Delsarte–Yudin bounds for 33 pure states on ℂP⁶ with the Riesz repulsion 1/r⁸

N = 33 pure states of a system with 7 levels act as classical particles. Unit vectors x and y have the distance r = √(1 − |⟨x,y⟩|²). The energy E sums 1/r⁸ over all 528 pairs, and E₀ is its minimum.

Bounds are rounded outwards (lower ones down, upper ones up). Gaps come from the printed bounds.

With t = |⟨x,y⟩|², a pair has f(t) = 1/(1 − t)⁴. The zonal polynomials of ℂP⁶ are P₁ = (7t − 1)/6, P₂ = (36t² − 16t + 1)/21, P₃ = (165t³ − 135t² + 27t − 1)/56, P₄ = (715t⁴ − 880t³ + 330t² − 40t + 1)/126, … By the addition theorem, each structure factor S_k = 1 + (2/33) Σ_pairs P_k(t) is a sum of squares. For h = Σ c_k P_k,
E = 544.5 c₀ − 16.5 h(1) + Σ_pairs (f − h) + 16.5 Σ_(k≥1) c_k S_k,
so E₀ ≥ 544.5 c₀ − 16.5 h(1) if h ≤ f and c₁, c₂, … ≥ 0.

Where should h touch f? The uniform moments are ⟨t^j⟩ = 1/7, 1/28, … If S₁ to S_m vanished, a particle's 32 partners would have Σ t^j = 33⟨t^j⟩ − 1 = 26/7, 5/28, … up to j = m. Rule m, the Gauss or Radau quadrature for these sums, puts w partners at each root t of a polynomial. As f's derivatives are nonnegative, its Hermite interpolant there is an h ≤ f. Each has c_k ≥ 0, and proves E₀ ≥ 16.5 Σ w f. The last column is the rule's own 1 + Σ w P_(m+1)(t), which no real configuration can make negative. All entries are calculated from the unrounded t and w.
m | polynomial | t (w) | f(t) | lower bound | S_(m+1)
1 | 112t − 13 | 0.116 (32) | 1.638 | 864.89 | 0.43
At m = 2 the rule needs w = −45 at t = 0. Rule 1 has S₃ = 1.3, S₄ = 0.89, S₅ = 1.0, S₆ = 1.0, S₇ = 0.98, and nothing negative up to k = 12, so by duality those degrees add nothing.

The tangent at t = 0.12 is, to 5 decimals,
h = 1.66751 + 7.57961(t − 0.12)
= 0.75796 + 7.57961t
= 1.84076 + 6.49681 P₁.
Here f − h = (t − 0.12)² f⁽²⁾(ξ)/2 ≥ 0, h(1) = 8.33757 and E₀ ≥ 864.7.

The best of 1000 numerical descents has, numerically, 33 inequivalent sites, with t from 0.057 to 0.153. Its verified energy gives 864.89 ≤ E₀ ≤ 867.30. Random positions average 1584.0, so the correlation energy (the amount that the upper bound saves) is 716.7. Relative to the correlation energy, the gap is 0.34% at degree 1.

Of the remaining gap of 2.41, Σ (f − h) supplies 94.8% (all shares are uncertified, and from unrounded values). Here the trial's pairs are assigned to the relaxed optimum's nearest shell in t:
r | partners, relaxed | partners, trial | share of gap
0.940 | 32.0 | 32 | 94.8%
The S_k supply 5.2%. Forbidding P_k at degree 1 adds the last column to the relative gap. A 0 means zero within the solvers' tolerance.
k | c_k | relaxed S_k | trial S_k | share of gap | loss
1 | 6.35 | 0 | 0.0012 | 5.2% | 47%

No slack term can exceed the gap, so a ground state has every r ≥ 0.8 (by interval bounds on the last f − h; the trial's least is 0.920) and S₁ ≤ 2.41/(16.5c₁) ≤ 0.024.